Borromean windows of AAABB and its parts, in Morse wells

Particles move in the three-dimensional continuum at zero total momentum, with H = Σkᵢpᵢ² + gΣxᵢⱼ v(rᵢⱼ), p = −i∇ and v(r) = 3 exp(−2r) − exp(−r). Here k = ħ²/2m is 1/10 for A and 1 for B, and x is 0 for AA, 1 for AB and 0 for BB. Like particles are bosons. For AAB, ABB, AAAB, AABB and AAABB, numbered as written, bound the critical g above which H has negative spectrum. Which can be bound while none of their parts is?

Bounds are rounded outwards (lower ones down, upper ones up), which can only narrow a proved window. The table's ratios come from the printed bounds, and are also rounded outwards.

Counting nodes at zero energy shows that p² + gv first binds at g₀ ∈ [3.1332, 3.1333]. So a pair binds at g₀(kᵢ + kⱼ)/x, which is in [3.446, 3.447] for AB.
If the kinetic energy T is at least Σaᵢⱼpᵢⱼ², with each pᵢⱼ conjugate to rᵢⱼ, then H ≥ 0 for g ≤ g₀ min(a/x). The naive shares (kᵢ + kⱼ)/(number of bodies − 1) drop each pair's overall motion, and Hall and Post's (kᵢ + kⱼ)(mᵢ + mⱼ)/Σm do not. Better still, take a simplex with squared edges Dᵢⱼ, put (Dⱼₗ − Dᵢₗ)/2Dᵢⱼ of each spectator's pₗ into pᵢⱼ, match T whenever pᵢ = −pⱼ and the rest vanish, and tune D until a is nearly proportional to x. Shares and their equations are exact rationals, used unrounded, and decimals of a/x are rounded down. In the other direction, a trial state has negative energy above g = ⟨T⟩/⟨−Σxv⟩.

AAB. For AB, the naive a/x = 11/20 gives 1.723, and Hall and Post's 0.5761 gives 1.805. Edges D₁₂ = 10 and D₁₃ = 14 give p₁₂ = (p₁ − p₂)/2 and p₁₃ = (p₁ − p₃)/2 + (1/7)p₂. Matching needs
a₁₂ + (25/98) a₁₃ = 0.2
(1/4) a₁₂ + 1.4133 a₁₃ ≈ 1.1
so T ≈ 0.001512 p₁₂² + 0.7781 (p₁₃² + p₂₃²). Now a/x ≥ 0.7780, and nothing binds up to 2.437.

ABB. For AB, the naive a/x = 11/20 gives 1.723, and Hall and Post's 1.008 gives 3.158. Edges D₁₂ = 32 and D₂₃ = 61 give p₁₂ = (p₁ − p₂)/2 + (29/64)p₃ and p₂₃ = (p₂ − p₃)/2. Matching needs
1.0022 a₁₂ + (1/4) a₂₃ ≈ 1.1
1.8169 a₁₂ + a₂₃ ≈ 2
so T ≈ 1.095 (p₁₂² + p₁₃²) + 0.01060 p₂₃². Now a/x ≥ 1.094, and nothing binds up to 3.427.

AAAB. For AB, the naive a/x = 11/30 gives 1.148, and Hall and Post's 0.3903 gives 1.222. Edges D₁₂ = 19 and D₁₄ = 24 give p₁₂ = (p₁ − p₂)/2 and p₁₄ = (p₁ − p₄)/2 + (5/48)(p₂ + p₃). Matching needs
(3/2) a₁₂ + 0.3134 a₁₄ ≈ 0.2
(1/2) a₁₂ + 1.7300 a₁₄ ≈ 1.1
so T ≈ 0.0005340 (p₁₂² + p₁₃² + p₂₃²) + 0.6357 (p₁₄² + p₂₄² + p₃₄²). Now a/x ≥ 0.6356, and nothing binds up to 1.991.

AABB. For AB, the naive a/x = 11/30 gives 1.148, and Hall and Post's 11/20 gives 1.723. Edges D₁₂ = 31, D₁₃ = 58 and D₃₄ = 98 give p₁₂ = (p₁ − p₂)/2, p₁₃ = (p₁ − p₃)/2 + (27/116)p₂ + (10/29)p₄ and p₃₄ = (p₃ − p₄)/2. Matching needs
a₁₂ + 0.2857 a₁₃ ≈ 0.2
(1/4) a₁₂ + 1.5736 a₁₃ + (1/4) a₃₄ ≈ 1.1
2.8549 a₁₃ + a₃₄ ≈ 2
so T ≈ 0.0007164 p₁₂² + 0.6976 (p₁₃² + p₁₄² + p₂₃² + p₂₄²) + 0.008408 p₃₄². Now a/x ≥ 0.6975, and nothing binds up to 2.185.

AAABB. For AB, the naive a/x = 11/40 gives 0.861, and Hall and Post's 0.3781 gives 1.184. Edges D₁₂ = 52, D₁₄ = 86 and D₄₅ = 135 give p₁₂ = (p₁ − p₂)/2, p₁₄ = (p₁ − p₄)/2 + (17/86)(p₂ + p₃) + (49/172)p₅ and p₄₅ = (p₄ − p₅)/2. Matching needs
(3/2) a₁₂ + 0.3656 a₁₄ ≈ 0.2
(1/2) a₁₂ + 2.0350 a₁₄ + (1/4) a₄₅ ≈ 1.1
3.6963 a₁₄ + a₄₅ ≈ 2
so T ≈ 0.001902 (p₁₂² + p₁₃² + p₂₃²) + 0.5392 (p₁₄² + p₁₅² + p₂₄² + p₂₅² + p₃₄² + p₃₅²) + 0.006847 p₄₅². Now a/x ≥ 0.5392, and nothing binds up to 1.689.

Sums of correlated Gaussians (their number and time in brackets) give upper bounds. A cluster also has negative spectrum once any part of it does, which gives the better upper bound 3.447 for ABB (from AB). The last column is the critical g relative to the g at which one of the cluster's pairs first binds, so it is at most 1.
cluster | critical g ≥ | ≤, small basis | ≤, large basis | ratio
AAB | 2.437 | 2.903 (8, 0.1 s) | 2.891 (32, 1.2 s) | [0.706, 0.839]
ABB | 3.427 | 3.491 (8, 0.2 s) | 3.455 (32, 1.1 s) | [0.994, 1.000]
AAAB | 1.991 | 2.506 (6, 0.3 s) | 2.494 (28, 6.0 s) | [0.577, 0.724]
AABB | 2.185 | 2.656 (10, 0.5 s) | 2.644 (48, 12 s) | [0.633, 0.768]
AAABB | 1.689 | 2.171 (6, 0.9 s) | 2.156 (28, 24 s) | [0.489, 0.626]
AAB is bound with no bound part for 2.891 < g ≤ 3.446. For ABB no window below the pair's 3.446 is proved. AAAB has negative spectrum before any pair does, but AAB is only excluded up to 2.437, so which of them binds first is undecided. AABB has negative spectrum before any pair does, but AAB is only excluded up to 2.437, so which of them binds first is undecided. AAABB has negative spectrum before any pair does, but AAAB is only excluded up to 1.991, so which of them binds first is undecided.